Electrons at fillings 2/9, 2/5 and 5/7 of the n = 2 Landau level, with Rytova–Keldysh screening

Spin-polarized electrons on the infinite plane are confined to the n = 2 Landau level, with ν particles per flux quantum. Lengths are in magnetic lengths ℓ, and energies in e²/ℓ. The sheet is polarizable, with screening length 6. The pair potential is v(r) = ∫₀^∞ exp(−z) dz/√(r² + 36z²), with transform v̂(k) = 2π/(k(1 + 6k)). The level's form factor is F = 1 − x + (1/8)x², with x = k². We bound ε, the least interaction energy per particle less the uniform mean field, in this projected model.

Bounds are rounded outwards: lower ones and their terms down, and upper ones (the trial states' energies) up. Gaps and percentages come from the printed numbers.

The guiding centres Rⱼ have a structure factor s = ⟨|Σⱼ exp(ik·Rⱼ)|²⟩/N ≥ 0, averaged over angles and without the mean density's peak. Write x = k² and [f] = ∫s f exp(−x/2) dx. A particle has on average aₘ = 2ν − 2(−1)ᵐ + [Lₘ] ≥ 0 partners of relative angular momentum m, with Laguerre's Lₘ(x). The statistics make aₘ = 0 for even m. Pairs of holes can't be negative in number either, so aₘ ≥ 8 − 4/ν for odd m. With U = (1 − x + (1/8)x²)² v̂/(4π), ε = ε₀ + [U]/2, where ε₀ = −½∫U exp(−x/2) dx = −0.120522, rounded down. Since s ≥ 0, any W ≤ U has [W] ≤ [U]. A certificate is a W whose moment the constraints bound from below. Interval arithmetic proves each inequality for all x > 0.

Those are the pair constraints. For three-fermion operators O, ⟨O†O + OO†⟩ ≥ 0 gives matrix conditions on the same unknowns. T2 is for a pair with odd m and a hole with angular momentum j about it, up to some m + j. Its diagonal is aₘ/4 + [ψ] ≥ 1, where ψ = 2(i!/(i + l)!) xˡ Lᵢ⁽ˡ⁾(x)² exp(−x/2), i = min(m, j) and l = |m − j|. T1 is for three particles, up to some total angular momentum, and starts with 3a₁ + a₃ ≥ 16 − 16/(3ν).

ν = 2/9. Use T2 for m = 3 and j = 2, with ψ = (2/3)x(3 − 3x + (1/2)x²)² exp(−x/2). The optimum with pair constraints alone violates it, with a₃/4 + [ψ] = 0.973.
W = 0.00664L₀ + 0.0025L₂ + 0.0028775L₃ + 0.00451L₄ + 0.00152L₅ + 0.00037L₆ + 0.00006L₇ + 0.00191ψ = 0.0184775 − 0.0419125x + 0.0602025x²/2 − 0.0456175x³/6 + 0.01976x⁴/24 − 0.005x⁵/120 + 0.00079x⁶/720 − 0.00006x⁷/5040 + 0.00191ψ ≤ U

x | 0.5 | 1.2 | 2 | 4.7 | 7 | 10.2 | 15
U | 0.03807 | 0.00002 | 0.00932 | 0.01451 | 0.00017 | 0.1124 | 1.063
W | 0.00546 | 0.00001 | 0.00708 | 0.01449 | −0.00056 | 0.1122 | 1.060

So [W] = 0.021035 − 0.036955ν + 0.0024a₃ + 0.00152a₅ + 0.00006a₇ + 0.00191(a₃/4 + [ψ] − 1), and ε ≥ −0.12053 + 0.00641 = −0.11412.

ν = 2/5. Use T2 for m = 1 and j = 1, with ψ = 2(1 − x)² exp(−x/2). The optimum with pair constraints alone violates it, with a₁/4 + [ψ] = 0.767.
W = 0.00241L₀ + 0.0015425L₁ + 0.00117L₂ + 0.00254L₄ + 0.00065L₅ + 0.00617ψ = 0.0083125 − 0.0172925x + 0.02291x²/2 − 0.01666x³/6 + 0.00579x⁴/24 − 0.00065x⁵/120 + 0.00617ψ ≤ U

x | 0.5 | 1.2 | 2 | 4 | 5.7 | 10 | 14.6
U | 0.03807 | 0.00002 | 0.00932 | 0.01923 | 0.00558 | 0.09697 | 0.9307
W | 0.00460 | 0.00002 | 0.00556 | 0.01596 | 0.00554 | 0.08179 | 0.9262

So [W] = 0.014025 − 0.016625ν + 0.00065a₅ + 0.00617(a₁/4 + [ψ] − 1), and ε ≥ −0.12053 + 0.00368 = −0.11685.

ν = 5/7. Use T2 for m = 3 and j = 2, with ψ = (2/3)x(3 − 3x + (1/2)x²)² exp(−x/2). The optimum with pair constraints alone violates it, with a₃/4 + [ψ] = 0.919.
W = 0.00592L₀ + 0.00178L₂ + 0.002975L₃ + 0.00416L₄ + 0.00105L₅ + 0.00354ψ = 0.015885 − 0.034375x + 0.046165x²/2 − 0.030115x³/6 + 0.00941x⁴/24 − 0.00105x⁵/120 + 0.00354ψ ≤ U

x | 0.5 | 1.2 | 2 | 4.2 | 7.2 | 10 | 15
U | 0.03807 | 0.00002 | 0.00932 | 0.01817 | 0.00085 | 0.09697 | 1.063
W | 0.00629 | 0.00001 | 0.00704 | 0.01813 | 0.00084 | 0.09117 | 1.056

So [W] ≥ 0.004053 + 0.00209(a₃ − 12/5) + 0.00105(a₅ − 12/5) + 0.00354(a₃/4 + [ψ] − 1), and ε ≥ −0.120522 + 0.002026 = −0.118496.

Upper bounds come from Hartree–Fock states. Uniform occupation gives νε₀, and each density wave adds its direct energy less its exchange.

State | ν = 2/9 | ν = 2/5 | ν = 5/7
uniform occupation | −0.0267 | −0.0482 | −0.08608
stripes | −0.1015 (period 6.5) | −0.1088 (period 6.3) | −0.11425 (period 6.3)
triangular Wigner crystal | −0.1076 | −0.1078 | −0.11512 (of holes)
triangular crystal of 2-particle bubbles | −0.1073 | −0.1105 | −0.11631 (of holes)
triangular crystal of 3-particle bubbles | −0.0975 | −0.1110 | −0.11464 (of holes)
triangular crystal of 4-particle bubbles | – | −0.1084 | −0.11117 (of holes)

Optimized lower bounds follow, first from the pair constraints up to a given m, and last with one group of them left out.

Constraints | ν = 2/9 | ν = 2/5 | ν = 5/7 | Time
s ≥ 0 alone | −0.1206 | −0.1206 | −0.12053 | –
m ≤ 1 | −0.1206 | −0.1206 | −0.12053 | 0.1 s
m ≤ 3 | −0.1206 | −0.1206 | −0.12053 | 0.1 s
m ≤ 5 | −0.1152 | −0.1174 | −0.11874 | 0.1 s
m ≤ 7 | −0.1142 | −0.1174 | −0.11850 | 0.1 s
m ≤ 11 | −0.1141 | −0.1174 | −0.11850 | 0.1 s
m ≤ 15 | −0.1141 | −0.1174 | −0.11849 | 0.2 s
m ≤ 19 | −0.1141 | −0.1174 | −0.11849 | 0.2 s
pairs and T1 to 15 | −0.1141 | −0.1167 | −0.11849 | 0.3 s
pairs and T2 to 4 | −0.1141 | −0.1166 | −0.11849 | 0.2 s
pairs and T2 to 10 | −0.1140 | −0.1161 | −0.11831 | 0.6 s
pairs and T1 to 15 and T2 to 16 | −0.1138 | −0.1158 | −0.11823 | 1.5 s
m ≤ 19 without the statistics' zeros | −0.1141 | −0.1174 | −0.11850 | –
m ≤ 19 without aₘ ≥ 0 | −0.1167 | −0.1176 | −0.11849 | –
m ≤ 19 without hole pairs | – | – | −0.11912 | –

With gaps relative to the best trial state's gain over uniform occupation:
At ν = 2/9, −0.1138 ≤ ε ≤ −0.1076 (7.7%); T1 and T2 close 4.6% of the gap that pairs leave.
At ν = 2/5, −0.1158 ≤ ε ≤ −0.1110 (7.6%); T1 and T2 close 25% of the gap that pairs leave.
At ν = 5/7, −0.11823 ≤ ε ≤ −0.11631 (6.4%); T1 and T2 close 12% of the gap that pairs leave.

The first amplitudes at the relaxations' optima are uncertified, and 0 means under 0.0005.

m | 1 | 3 | 5 | 7
pseudopotential Vₘ | 0.194 | 0.173 | 0.154 | 0.138
ν = 2/9: aₘ with pair constraints | 0.34 | 0 | 0 | 0
with T1 and T2 | 0.38 | 0 | 0 | 0.74
in the best trial state | 0.03 | 0.31 | 1.03 | 1.64
ν = 2/5: aₘ with pair constraints | 1.75 | 0 | 0 | 4.01
with T1 and T2 | 1.47 | 0.53 | 0.72 | 2.33
in the best trial state | 1.54 | 0.87 | 1.00 | 1.50
ν = 5/7: aₘ with pair constraints | 2.78 | 2.40 | 2.40 | 2.40
with T1 and T2 | 2.78 | 2.40 | 2.40 | 3.14
in the best trial state | 2.80 | 2.46 | 2.64 | 2.87